Quantum free energy of a well with a radial sextic term at T = 1/3

With ħ and Boltzmann's constant 1, H = (p_x² + p_y²)/2 + V on the whole plane, and V = −2x² − y² + (1/8)(x² + y²)³. Bound F = −T ln Z, where Z = tr e^(−H/T).

Bounds are rounded outwards (lower ones down, upper ones up), and the gaps between them come from the printed numbers, unless stated otherwise.

Expanded, V = (1/8)x⁶ + (3/8)x⁴y² + (3/8)x²y⁴ + (1/8)y⁶ − 2x² − y².

Take a Gaussian state centred at (11/10, 0) with covariances [1/6, 0; 0, 3/10] in position and [3/2, 0; 0, 7/8] in momentum. By Wick, ⟨x⁶⟩ ≈ 7.0138, ⟨x⁴y²⟩ ≈ 0.8272, ⟨x²y⁴⟩ ≈ 0.3717, ⟨y⁶⟩ ≈ 0.4050, ⟨x²⟩ ≈ 1.37667 and ⟨y²⟩ ≈ 0.3000, so ⟨H⟩ ≈ 1.1875 + 0.8767 + 0.3102 + 0.1394 + 0.0506 − 2.7533 − 0.3000 ≈ −0.4889. The covariances' product has eigenvalues (n + ½)² = 1/4, 21/80, and those Bose occupations give the entropy S = Σ[(n + 1)ln(n + 1) − n ln n] ≈ 0.0667. Any state has ⟨H⟩ − TS ≥ F (Gibbs–Bogoliubov), so F ≤ −0.5111.

Oscillator states |n,m⟩ of frequencies 3 and 7/4 about (9/8, 0) have ⟨H⟩ ≈ 0.011574n³ + 0.035714n²m + 0.061224nm² + 0.058309m³ + 0.43073n² + 0.63935nm + 0.35054m² + 2.5728n + 1.3156m − 0.51097, whose lowest values are −0.511, 1.213, 2.504, 3.989, 4.965, 6.450. By Peierls's inequality their Boltzmann factors sum to at most Z, so all those with n, m ≤ 17 together give F ≤ −0.5128.

From below, V = (23/242)x² + (265/242)y² − 4394/1331 + P with P = ((1/8)x² + (1/8)y² + 13/22)(x² + y² − 26/11)² ≥ 0. Dropping P lowers every level, and leaves a harmonic well with floor −4394/1331 and ω² = 23/121, 265/121. The floor plus Σ T ln(2 sinh(ω/2T)), about −3.3013 + 0.1129 + 0.7360, gives F ≥ −2.4524.

Golden–Thompson, tr e^(A+B) ≤ tr e^A e^B, puts F above its classical value: Z ≤ (T/2π) ∫e^(−V/T). The first factor is 0.05305, and interval arithmetic puts the integral at most 8289, so F ≥ −2.0288.

Jensen's inequality for paths about their centroid (Feynman–Hibbs) smears V with variance 1/(12T) = 1/4 into (1/8)x⁶ + (3/8)x⁴y² + (3/8)x²y⁴ + (1/8)y⁶ + (9/16)x⁴ + (9/8)x²y² + (9/16)y⁴ − (23/16)x² − (7/16)y² − 21/32. The same formula then bounds Z from below, with an integral of at least 93.15, so F ≤ −0.5325.

Another split, picked for its gap in a larger basis, is V = (13/6)x² + (19/6)y² − 250/27 + P with P = ((1/8)x² + (1/8)y² + 5/6)(x² + y² − 10/3)². Now keep P, and let Π project on the harmonic well's states of few quanta. The levels of ΠHΠ bound F from above. Replacing P by the smaller PΠ(ΠPΠ)⁻¹ΠP (Bazley–Fox) bounds it from below, and changes only finitely many harmonic levels, so the rest sum exactly. Gaps are relative to the estimated mean energy above V's minimum, Δ ≈ 2.37.
quanta | states | F ≥ | F ≤ | gap/Δ | time
1 | 3 | −3.122 | 0.413 | 149% | <0.01 s
2 | 6 | −1.715 | −0.540 | 50% | <0.01 s
4 | 15 | −1.012 | −0.884 | 5.4% | <0.01 s
6 | 28 | −0.981 | −0.912 | 2.9% | <0.01 s
8 | 45 | −0.965 | −0.950 | 0.63% | 0.01 s
12 | 91 | −0.9595 | −0.9576 | 0.080% | 0.04 s
16 | 153 | −0.95897 | −0.95876 | 0.0089% | 0.1 s
22 | 276 | −0.9589193 | −0.9589103 | 0.00038% | 0.3 s
30 | 496 | −0.9589193 | −0.9589166 | 0.00011% | 0.7 s
With 45 states the first levels lie in [−0.84, −0.82], [−0.56, −0.53], [0.319, 0.330], [0.94, 0.98], [0.97, 1.00], [2.23, 2.26]. With the first split, 45 states would leave an unrounded gap of 44% of Δ. That split's harmonic bound beats the first row's lower bound.

These are the bounds on F over a range of temperatures, with each simple method's parameters chosen anew.
T | harmonic: F ≥ | classical: F ≥ | 496 states | Gaussian: F ≤ | Peierls: F ≤ | Hibbs: F ≤
2/3 | −2.856 | −1.973 | [−1.292, −1.291] | −0.565 | −0.708 | −1.141
1/3 | −2.453 | −2.029 | [−0.959, −0.958] | −0.511 | −0.512 | −0.532
1/6 | −2.340 | −2.315 | [−0.859, −0.858] | −0.508 | −0.510 | −0.039
1/12 | −2.313 | −2.580 | [−0.834, −0.833] | −0.508 | −0.510 | 3.641